Weighted cluster bounds for the Hubbard model on a two-dimensional net with 12-rings and three sites per cell at n = 1

Spin-½ electrons move on an infinite two-dimensional lattice with sites A, B and C in each cell. Each cell's bonds, with the far end's cell offset in brackets, are of two types:
  α: A–B, A–C
  β: B–B(0,1), C–C(1,1)
Coordination numbers are 2 for A, and 3 for B and C.

  H = −Σ_bonds t T_ij + Σ_sites (U/2) q_i²,

with T_ij = Σ_σ (c†_iσ c_jσ + h.c.) and q_i = n_i − 1. Here t = 1 and U = 5. There is n = 1 electron per site, and e is the ground-state energy per site. How well do clusters of 2 to 8 sites, and stars, bound e from below?

Bounds are rounded outwards (lower ones down, upper ones up), and levels are rounded down unless marked “about”. Unless stated otherwise, gaps and percentages come from the printed numbers.

Single bonds. Sharing each site's terms equally among its bonds writes H as a sum of two-site operators h.
  α, 2 per cell (1 = A, 2 = B): h = −T_12 + 1.25 q_1² + (5/6) q_2². Its covalent and even ionic singlets form [[0, −2], [−2, 25/12]]. With N = 0 to 4 electrons the lowest levels are 25/12, 25/24 − (1/24)√601 ≥ 0.0201, 25/24 − (1/24)√2929 ≥ −1.2134, 25/24 − (1/24)√601 ≥ 0.0201 and 25/12.
  β, 2 per cell (1 = B, 2 = B): h = −T_12 + (5/6)(q_1² + q_2²). Its covalent and even ionic singlets form [[0, −2], [−2, 5/3]]. The levels are 5/3, −1/6, −4/3, −1/6 and 5/3.
The minima add, so e ≥ [2 × (−1.2134) + 2 × (−1.3334)]/3 ≥ −1.6979.

Stars. Give each site its own terms and half of each of its bonds. Its neighbours then enter through a single orbital 2, with hopping ½√(Σt²).
  A: Σt² = 2 × 1², so h = −√0.5 T_12 + 2.5 q_1², with lowest levels 2.5, 1.25 − 0.25√33 ≥ −0.1862, 1.25 − 0.25√57 ≥ −0.6375, 1.25 − 0.25√33 ≥ −0.1862 and 2.5 for N = 0 to 4.
  B and C: Σt² = 3 × 1², so h = −√0.75 T_12 + 2.5 q_1², with lowest levels 2.5, 1.25 − 0.25√37 ≥ −0.2707, 1.25 − 0.25√73 ≥ −0.8861, 1.25 − 0.25√37 ≥ −0.2707 and 2.5 for N = 0 to 4.
So e ≥ [−0.6375 + 2 × (−0.8861)]/3 ≥ −0.8033.

Upper bounds come from trial states. Uncorrelated sites, filled at random so as to minimize just the on-site terms, have energy 0. A Hartree–Fock state in a doubled cell (local spins up to 0.43, hardly any net spin) gives e ≤ −0.4981. Separate strips holding 7/8 of the bonds, in matrix-product states of bond dimension 120, give e ≤ −0.5333. A gap is the distance from a lower bound to −0.5333, relative to the energy 0.5333 gained over the uncorrelated sites.

Anderson's clusters. Averaging a ground state over the lattice's symmetries keeps its energy and gives equivalent terms equal means. The equivalent sites are B ~ C. So if a cluster operator h has the same total coefficient, for each type of term, as one cell of H, then 3e = ⟨h⟩, which is at least the lowest level λ of h over all sectors of particle number and Sᶻ. Particle–hole symmetry makes a chemical potential unnecessary. A cluster's means refer to the lowest state of h, or to a mixture if there are several. The table gives the lower bound on e when each total is shared equally, and when the shares are optimized. Sites are named by position, so B10 is site B of cell (1,0).
row | sites | shape | bonds | largest sector | equal weights | optimized | gap | seconds
(a) | A00 B00 B01 | path | 1α 1β | 9 | −1.0937 | −1.0361 | 94% | <0.1
(b) | A00 B00 C00 B01 | path | 2α 1β | 36 | −1.2306 | −0.9972 | 87% | <0.1
(c) | B00 A01 B01 B02 | star | 1α 2β | 36 | −0.9963 | −0.7928 | 49% | <0.1
(d) | A00 B00 C00 A01 B01 | path | 3α 1β | 100 | −1.1461 | −0.9401 | 76% | 0.1
(e) | B00 A01 B01 C01 B02 | tree | 2α 2β | 100 | −0.9303 | −0.7375 | 38% | <0.1
(f) | A00 B00 C00 A01 B01 C01 | path | 4α 1β | 400 | −1.2631 | −0.9370 | 76% | 0.2
(g) | B00 A01 B01 A02 B02 B03 | tree | 2α 3β | 400 | −0.9292 | −0.7706 | 44% | 0.2
(h) | A00 B00 C00 A01 B01 C01 C11 | path | 4α 2β | 1225 | −1.0614 | −0.9219 | 73% | 1
(i) | B00 A01 B01 C01 A02 B02 B03 | tree | 3α 3β | 1225 | −0.8888 | −0.7020 | 32% | 1
(j) | A00 B00 C00 A01 B01 C01 C11 C12 | path | 4α 3β | 4900 | −0.9643 | −0.9203 | 73% | 6
(k) | B00 A01 B01 C01 A02 B02 C02 B03 | tree | 4α 3β | 4900 | −0.9268 | −0.6901 | 29% | 6
With equal weights (b), (d), (f), (h), (j) and (k) each lose to some smaller cluster. Optimized, (c) with 4 sites beats every equal-weight row.

Number the sites as listed, from 1. Row (a) has bonds α 12, β 23. Its optimized weights round to
  h = −2 T_12 − 2 T_23 + 2.5 q_1² + 5.52 q_2² − 0.52 q_3².
With 0, 1, 2, … electrons the lowest levels are about 7.50, 0.55, −2.96, −3.108, −2.96, 0.55, 7.50. The proved minimum gives e ≥ −3.1081/3 ≥ −1.0361.

Row (c) has bonds α 23, β 13 34. Its optimized weights round to
  h = −2 T_23 − 2(T_13 + T_34)/2 + 2.5 q_2² + 5 q_3².
The levels are about 7.50, 1.15, −2.21, −2.378, −2.378, −2.378, −2.21, 1.15, 7.50. The proved minimum gives e ≥ −2.3782/3 ≥ −0.7928.

Row (e) has bonds α 23 24, β 13 35. Its optimized weights round to
  h = −1.63 T_23 − 0.37 T_24 − 2(T_13 + T_35)/2 + 2.5 q_2² + 0.39(q_1² + q_5²)/2 + 4.63 q_3² − 0.02 q_4².
The levels are about 7.50, 1.70, −1.46, −1.94, −2.11, −2.212, −2.11, −1.94, −1.46, 1.70, 7.50. The proved minimum gives e ≥ −2.2125/3 = −0.7375.

Row (i) has bonds α 23 24 56, β 13 36 67. In its certificate, h is the sum over rows of the coefficient times the average of the operators.
operators | equal share | mean at equal shares (uncertified) | optimized coefficient, rounded
T_ij on α bonds, total −2:
  T_23 | 1/3 | 0.69 | −1.14
  T_24 | 1/3 | 1.44 | −0.38
  T_56 | 1/3 | 1.01 | −0.48
T_ij on β bonds, total −2:
  T_13 | 1/3 | 1.39 | −0.56
  T_36 | 1/3 | 0.66 | −1.1
  T_67 | 1/3 | 1.16 | −0.34
q_i² on A, total 2.5:
  q_2² | 1/2 | 0.23 | 2.15
  q_5² | 1/2 | 0.13 | 0.35
q_i² on B and C, total 5:
  q_1² | 1/5 | 0.20 | 0.26
  q_3² | 1/5 | 0.29 | 2.89
  q_4² | 1/5 | 0.18 | −0.02
  q_6² | 1/5 | 0.29 | 1.9
  q_7² | 1/5 | 0.16 | −0.03
The levels are about 7.50, 3.32, 0.42, −1.14, −1.72, −2.00, −2.102, −2.106, −2.102, −2.00, −1.72, −1.14, 0.42, 3.32, 7.50. The proved minimum gives e ≥ −2.1061/3 ≥ −0.7021. A separate certificate, not shown, has less rounded coefficients, and its own minimum over all particle numbers gives −0.7020. Equal weights let ⟨T_24⟩ exceed ⟨T_23⟩ by 0.75, and the optimum brings both to about 1.02.

Reweighting (i) gains 0.1868, or 53% of its gap at equal weights. By the unrounded bounds of separate runs, reweighting only q_i² gives 36% of that gain and only T_ij gives 24%.

The gap 0.1687 of (i) splits among the terms of H by the difference of their uncertified means:
term | coefficient per site | mean in the bound | in the best trial state | part of the gap
T_ij on α bonds | −2/3 | 1.023 | 0.858 | 0.110
T_ij on β bonds | −2/3 | 0.855 | 0.555 | 0.200
q_i² on A | 5/6 | 0.192 | 0.152 | −0.033
q_i² on B and C | 5/3 | 0.234 | 0.169 | −0.108

Result: −0.6901 ≤ e ≤ −0.5333, a gap of 29%. The lower bound comes from row (k), by a separate certificate that is not shown. The best mean-field energy found, −0.4981, is too high by 0.0352 to 0.1920.